The order of the levels of the Hellmann pseudopotential

In the continuum in three dimensions, H = −½∇² + V(r) in atomic units, with V(r) = −1/r + 20e^(−2r)/r. A level's label starts with its number of radial nodes plus ℓ + 1. In what order do the lowest levels come, and how short a proof does each step have?

Bounds are rounded outwards (lower ones down, upper ones up), and each staircase's heights away from the curve that it bounds, sometimes with an extra margin. Gaps between levels come from the printed numbers.

At a fixed energy ε, w = √r times the radial function obeys w″ = Qw in the variable ln r, with Q = (ℓ + ½)² + 2r²(V − ε). By Sturm's theorem its zeros count the sector's levels below ε, and raising Q can only remove zeros. So a staircase above Q can prove that one level is below ε, and a staircase below Q that the next is above. The table lists consecutive levels from a validated integration, with the running number of states, not counting spin. It then gives the gap to the next level, between the middles of their intervals and relative to the lower one's binding energy, a separating ε, and the fewest steps found for the two staircases, with at most 60 each and round radii.

level | E between | states | gap | ε | steps
1s | −0.1639 and −0.1638 | 1 | 35% | −0.13 | 8 + 4
2p | −0.1061 and −0.1060 | 4 | 38% | −0.09 | 9 + 6
2s | −0.06592 and −0.06591 | 5 | 16% | −0.058 | 16 + 14
3d | −0.05516 and −0.05515 | 10 | 11% | −0.053 | 25 + 21
3p | −0.04921 and −0.04920 | 13 | 28% | −0.042 | 12 + 12
3s | −0.03544 and −0.03543 | 14 | 12% | −0.033 | 32 + 9
4f | −0.031247 and −0.031246 | 21 | 0.72% | – | none found
4d | −0.031022 and −0.031021 | 26 | 8.3% | −0.03 | 47 + 41
4p | −0.02844 and −0.02843 | 29 | – | – | –

Two of these pairs of staircases are written out below. On a step of height ±k², let a be k times its length in ln r. Then y = w′/w becomes k(y + k tanh a)/(k + y tanh a) for +k², and k(y − k tan a)/(k + y tan a) for −k². A finite first step starts w at y = k, and the last step adds a zero if it's entered with y < −k. A wall is an infinitely high step, which starts w at zero or ends the count. Each row gives the radius where a step ends, its height (proved in interval arithmetic), a, the new y and the zeros so far. The proof itself uses unrounded a and y.

For 2s < −0.058, Q = 0.25 − 2r + 0.116r² + 40r e^(−2r), and a staircase above Q must give at least two zeros:
r | height | a | y | zeros
1.2 | 6.7 | – | 2.588 | 0
1.55 | 2.38 | 0.3948 | 1.943 | 0
1.9 | 0.23 | 0.09764 | 1.427 | 0
2.25 | −1.43 | 0.2022 | 0.9497 | 0
2.6 | −2.66 | 0.2358 | 0.4893 | 0
3.1 | −3.59 | 0.3333 | −0.1529 | 0
3.7 | −4.58 | 0.3786 | −1.034 | 0
6.7 | −5.47 | 1.389 | 9.808 | 1
10.5 | −7.94 | 1.266 | 0.07069 | 1
12 | −7.04 | 0.3543 | −0.9019 | 1
13.5 | −5.6 | 0.2787 | −1.772 | 1
15.5 | −2.88 | 0.2344 | −2.902 | 1
17.5 | 0.78 | 0.1072 | −4.324 | 1
20.5 | 8 | 0.4475 | −8.758 | 1
29.5 | 42.2 | 2.364 | 7.319 | 2
∞ | wall | – | – | 2

For 3d > −0.058, Q = 6.25 − 2r + 0.116r² + 40r e^(−2r), and a staircase below Q must give no zeros:
r | height | a | y | zeros
2.2 | 3.49 | – | 1.868 | 0
3 | 1.59 | 0.3911 | 1.507 | 0
3.8 | 0.4 | 0.1495 | 1.182 | 0
4.5 | −0.38 | 0.1042 | 0.9311 | 0
5.2 | −1.01 | 0.1453 | 0.6905 | 0
6 | −1.58 | 0.1799 | 0.4199 | 0
6.9 | −2.03 | 0.1991 | 0.1250 | 0
11 | −2.38 | 0.7195 | −1.145 | 0
12.5 | −1.72 | 0.1677 | −1.605 | 0
14 | −0.63 | 0.08995 | −2.050 | 0
15.5 | 0.98 | 0.1008 | −2.462 | 0
17.5 | 3.11 | 0.2140 | −2.963 | 0
21 | 6.77 | 0.4744 | −3.649 | 0
∞ | 15.4 | – | k ≈ 3.924 | 0

For 3p < −0.042, Q = 2.25 − 2r + 0.084r² + 40r e^(−2r), and a staircase above Q must give at least two zeros:
r | height | a | y | zeros
1.65 | 8.69 | – | 2.948 | 0
2.3 | 1.62 | 0.4227 | 1.796 | 0
3 | −0.98 | 0.2630 | 1.027 | 0
3.8 | −2.69 | 0.3877 | 0.2847 | 0
4.8 | −4.06 | 0.4707 | −0.6910 | 0
8.8 | −5.4 | 1.409 | 18.23 | 1
15 | −8.84 | 1.586 | −0.5301 | 1
18 | −6.53 | 0.4659 | −2.026 | 1
21 | −2.7 | 0.2533 | −3.601 | 1
25.5 | 5.88 | 0.4708 | −7.286 | 1
37 | 43.25 | 2.448 | 8.826 | 2
∞ | wall | – | – | 2

For 3s > −0.042, Q = 0.25 − 2r + 0.084r² + 40r e^(−2r), and a staircase below Q must give at most two zeros:
r | height | a | y | zeros
0.063 | 0.2 | – | 0.4472 | 0
1.2 | 2.3 | 4.469 | 1.516 | 0
1.65 | −0.4 | 0.2014 | 0.9313 | 0
2.2 | −2.7 | 0.4727 | 0.07058 | 0
2.8 | −4.3 | 0.5001 | −1.043 | 0
3.8 | −6.1 | 0.7542 | −5.576 | 0
7.2 | −9.8 | 2.001 | 0.2564 | 1
17.5 | −11.7 | 3.038 | 0.6174 | 2
20.5 | −9.1 | 0.4773 | −0.8525 | 2
24 | −5.5 | 0.3697 | −2.050 | 2
29 | 0.6 | 0.1466 | −3.151 | 2
∞ | 12.8 | – | k ≈ 3.578 | 2